Weighted clusters for the mixed-spin (1/2, 1) Heisenberg model on the diamond-decorated body-centred cubic lattice, J = (1, 1)

Spins 1/2 (A sites) and 1 (B sites) sit on the infinite body-centred cubic lattice with every bond replaced by a bonded pair of sites, each joined to both its ends. Its 3D cell has nine sites (A, B1 to B8), and B1(1,0,0) is B1 shifted by (1,0,0) cells. Each cell's 20 bonds form two symmetry classes:
class 1, J₁ = 1: A–B1, A–B1(1,0,0), A–B2, A–B2(−1,−1,−1), A–B3, A–B3(0,0,1), A–B4, A–B4(0,1,0), A–B5, A–B5(0,0,1), A–B6, A–B6(0,1,0), A–B7, A–B7(1,0,0), A–B8, A–B8(−1,−1,−1) (making a connected net)
class 2, J₂ = 1: B1–B7, B2–B8, B3–B5, B4–B6 (making dimers)
H = Σ J Sᵢ·Sⱼ counts each bond once, with ħ = 1. Bound the ground-state energy per site, e.

Bounds are rounded outwards (lower ones down, upper ones up), and a tiny safety margin can shift even round values. Gaps and percentages come from the printed numbers.

Let c₁, c₂ be the means of ⟨S·S⟩ over each class. Then e = (16/9)c₁ + (4/9)c₂. Adding angular momenta shows 16c₁ ≥ −17/2 on a 16-arm star and 2c₁ + c₂ ≥ −2 on a triangle (A, B1, B7). Multiplying by 1/18 and 4/9 and summing gives e ≥ −1.3612.

Any state bounds e from above. These repeat a unit along the given cell vectors, perhaps with commuting or disjoint gates on top, so that interval arithmetic can evaluate them on the infinite lattice.
optimized unit | repeated by | e ≤
nine unentangled spins | (1,0,0) (0,1,0) (0,0,1) | −0.6666
nine spins with 20 commuting gates exp(−iθSᶻSᶻ), one a bond, in local axes | (1,0,0) (0,1,0) (0,0,1) | −0.8735
one 9-site cluster | (1,0,0) (0,1,0) (0,0,1) | −0.9157
two 9-site clusters joined by two 3-site gates | (1,1,2) (1,0,0) (0,1,0) | −0.9287

For Anderson's cluster bound, spread one cell's total couplings, 16 for c₁ and 4 for c₂, over the matching terms in a cluster, to make an operator W. Averaged over its symmetry copies, ⟨W⟩ = 9e in the ground state, so e ≥ λ/9 for its lowest eigenvalue λ. The weights can be tuned, and other terms added with weights that cancel over equivalent places, since neither changes that average. These are six of 32 clusters tried with tuned weights, each the best trade-off of bound and simplicity in its size range, except VI, picked as a weaker contrast:
I, A with three of its 16 neighbours: A, B1, B7, B1(1,0,0)
II, a triangle with two of its 15 neighbours: A, B1, B7, B1(1,0,0), B7(1,0,0)
III, a triangle with three of its 15 neighbours and one further site: A, B1, B7, A(−1,0,0), B1(1,0,0), B7(1,0,0), A(1,0,0)
IV, A with seven of its 16 neighbours: A, B1, B2, B5, B6, B3, B4, B8
V, a triangle with seven of its 15 neighbours: A, B1, B7, A(−1,0,0), B3(0,0,1), B4(0,1,0), B5(0,0,1), B6(0,1,0), B2(−1,−1,−1), B8(−1,−1,−1)
VI, a class-2 bond with its two neighbours and six further sites: B1, B7, A, A(−1,0,0), B1(1,0,0), B1(−1,0,0), B7(1,0,0), B7(−1,0,0), A(1,0,0), A(−2,0,0)

The table has certified lower bounds on e, with the number of free weights in brackets. The gap is from a row's best bound to the best trial state's energy, relative to that energy's magnitude, 0.9287.
cluster | sites | bonds by class | equal weights | tuned weights | added pair terms | added four-site terms | gap | seconds
I | 4 | 3+1 | −1.4815 | −1.2787 (2) | none free | none free | 38% | <0.1
II | 5 | 4+2 | −1.1112 | none free | none free | none free | 20% | <0.1
III | 7 | 8+2 | −1.1959 | −1.1112 (1) | none free | none free | 20% | 0.2
IV | 8 | 7+3 | −1.1429 | −1.0371 (2) | −1.0346 (8) | −1.0266 (34) | 11% | 2
V | 10 | 10+4 | −1.1334 | −1.0001 (3) | −1.0001 (4) | not run | 7.7% | 2
VI | 10 | 12+3 | −1.1852 | −1.1112 (3) | −1.1112 (6) | −1.1112 (30) | 20% | 1
On V, tuned weights close 65% of the gap from −1.1334 and added pair terms none. The 8 sites of IV beat the 10 of VI by 0.0846.

Number the sites of V from 1 to 10. Each row's terms share its weight evenly.
for | terms | equal weight | mean in a ground state of that W | tuned weight
c₁ | 1–2, 1–3 | 3.2 | −0.500 | 4
c₁ | 1–5, 1–6, 1–7, 1–8, 1–9, 1–10 | 9.6 | 0.000 | 12
c₁ | 2–4, 3–4 | 3.2 | −0.500 | 0
c₂ | 2–3 | 1 | −1.000 | 1
c₂ | 5–7, 6–8, 9–10 | 3 | −2.000 | 3
Equal weights let c₁ be −0.500 on 2–4 but 0.000 on the equivalent 1–5. Tuning gives these two terms the weights 0 and 2.0, and both means become −0.200 in a mixture of the tuned W's lowest states. For total Sᶻ = 2, 3, 4, 5, 6, W's lowest levels are −9.0000, −9.0000, −9.0000, −8.0000, −7.0000, and no other sector goes below the least of them. With these rounded weights, interval Cholesky factorization proves W ≥ −9.0001, so e ≥ −1.0001.

So −1.0001 ≤ e ≤ −0.9287, which is 0.2621 to 0.3335 below the unentangled state's −0.6666.
uncertified mean | optimum of cluster V | best trial state | difference × coefficient in e
c₁ | −0.2008 | −0.1782 | 0.0402
c₂ | −1.4470 | −1.3769 | 0.0312
The last column adds up to 0.0714, which is cluster V's gap.

Retuning cluster IV, without added terms, at other values of J₂ gives these bounds, beside its uncertified means:
J₂ | e ≥ | c₁ | c₂
0.25 | −0.9048 | −0.57 | 1.00
0.5 | −0.8149 | −0.35 | −0.83
0.75 | −0.9260 | −0.33 | −1.00
1.25 | −1.2223 | −0.17 | −1.67
1.5 | −1.4075 | −0.17 | −1.67
2 | −1.7778 | −0.11 | −1.77
Used as a trial state at another J₂, the original ground state has energy e + ((4/9)c₂)(J₂ − 1), which can't be below that row's bound. Since e ≤ −0.9287, J₂ = 2 gives c₂ ≥ (−1.7778 + 0.9287)/(4/9) ≥ −1.911 and J₂ = 0.5 gives c₂ ≤ (−0.8149 + 0.9287)/(−2/9) ≤ −0.512.